Quantum energy of a crystal with the half-Heusler structure at T = 1/4

An infinite crystal has lattice vectors (0, 2, 2), (2, 0, 2) and (2, 2, 0), with A of mass 2 at (0, 0, 0), B of mass 1 at (1, 1, 1) and C of mass 8 at (2, 2, 2). Each pair along a unit vector n has energy ½κ(n·(u − u′))² in its displacements, with κ = 2 at distance √3 and κ = 1 at distance 2. With ħ and Boltzmann's constant 1, bound W, the excess of the quantum over the classical mean energy per mode.

Bounds are rounded outwards (lower ones down, upper ones up), and the gaps between them come from the printed numbers.

W is the mean of g = T(y coth y − 1), y = 2√x, over the eigenvalues x = ω² of D, the matrix of force constants with each row divided by the mass of its site. As a sum of 2Tx/(x + ν²) over Matsubara frequencies ν, g(x) has derivatives of alternating sign. Since (a − b)² ≤ 2a² + 2b² for each spring, x is at most twice the highest ω² of one atom with the rest clamped, so x ≤ 32/3.

Site A has four springs of 2 to mass 1 and six springs of 1 to mass 8, so its own block of D has eigenvalues 7/3, 7/3, 7/3 and it adds to tr D² 3×(7/3)² + 4×2 + 6×1/16 = 593/24.
Site B has four springs of 2 to mass 8 and four springs of 2 to mass 2, so its own block of D has eigenvalues 16/3, 16/3, 16/3 and it adds to tr D² 3×(16/3)² + 4×1/2 + 4×2 = 286/3.
Site C has four springs of 2 to mass 1 and six springs of 1 to mass 2, so its own block of D has eigenvalues 7/12, 7/12, 7/12 and it adds to tr D² 3×(7/12)² + 4×1/2 + 6×1/16 = 163/48.

For k = 0, 1, …, the moments mₖ = ⟨xᵏ⟩ begin 1, 11/4, 1975/144, 137971/1728, 30211093/62208, then about 2996.93. The means of (32/3 − x)xᵏ begin 95/12, 2249/144, 114829/1728, 22769771/62208, then about 2183.30. These means, and the rules and series below, use the unrounded moments.

A Gauss, Radau or Lobatto rule replaces the spectrum by a few weighted nodes with the same moments up to order K, fixing none, one or both ends of x's range as nodes. The others are the roots of a polynomial that is orthogonal under the weight which vanishes at those ends. The rule integrates a Hermite interpolant of g, whose remainder has one sign, so rules with a node at 0 give lower bounds and the others upper bounds.
K = 1: Lobatto gives (95/128) g(0) + (33/128) g(32/3), so W ≥ 0.356.
   Gauss gives g(11/4), so W ≤ 0.582.
K = 2: Radau gives (886/1975) g(0) + 0.5514 g(1975/396), so W ≥ 0.478.
   Radau gives 0.9106 g(1.973) + (886/9911) g(32/3) ≈ 0.417 + 0.124, so W ≤ 0.541.
K = 3: Lobatto gives 0.39806 g(0) + 0.57248 g(4.255) + 0.029455 g(32/3) ≈ 0 + 0.4476 + 0.0407, so W ≥ 0.488.
   Gauss, from the roots of 63792x² − 436776x + 326209, gives 0.6310 g(0.8532) + 0.368995 g(5.99371) ≈ 0.14853 + 0.35949, so W ≤ 0.509.
K = 4: Radau, from the roots of x² − 7.64199x + 9.07918, gives 0.1959 g(0) + 0.470617 g(1.47135) + 0.333443 g(6.17064) ≈ 0 + 0.172268 + 0.330828, so W ≥ 0.5030.
   Radau, from the roots of x² − 6.59163371x + 4.61008849, gives 0.61316156 g(0.7953528) + 0.38271229 g(5.79628) + 0.0041261545 g(32/3) ≈ 0.1360128 + 0.3650813 + 0.0057065, so W ≤ 0.5069.

Gaps are relative to the last row's midpoint, W ≈ 0.504, and K = 9 is skipped.
K | W ≥ | W ≤ | gap/W
5 | 0.50346 | 0.50445 | 0.20%
6 | 0.50401 | 0.50432 | 0.062%
7 | 0.50410 | 0.50422 | 0.024%
8 | 0.504198 | 0.504215 | 0.0034%
10 | 0.50420385 | 0.50420482 | 0.00019%
11 | 0.50420400 | 0.50420434 | 6.7×10⁻⁵%
These rules and 12 exact moments took 1 s. The Wigner–Kirkwood series begins with about 0.91667 − 1.2191 + 2.7037 − 6.5781 ≈ −4.177, with growing terms. Over a range of T, K = 8 gives:
T | W ≥ | W ≤
1 | 0.212410 | 0.212411
1/2 | 0.358725 | 0.358726
1/4 | 0.504198 | 0.504215
1/8 | 0.60689 | 0.60756
1/16 | 0.6653 | 0.6681

Taking diagonal elements on A alone, with moments 1, 7/3, 593/72, 34775/864, 600529/2592, 19595317/13824, …, bounds its kinetic energy per coordinate: 0.367348631 ≤ ⟨p²/2m⟩ ≤ 0.367348693, where classically it is 1/8.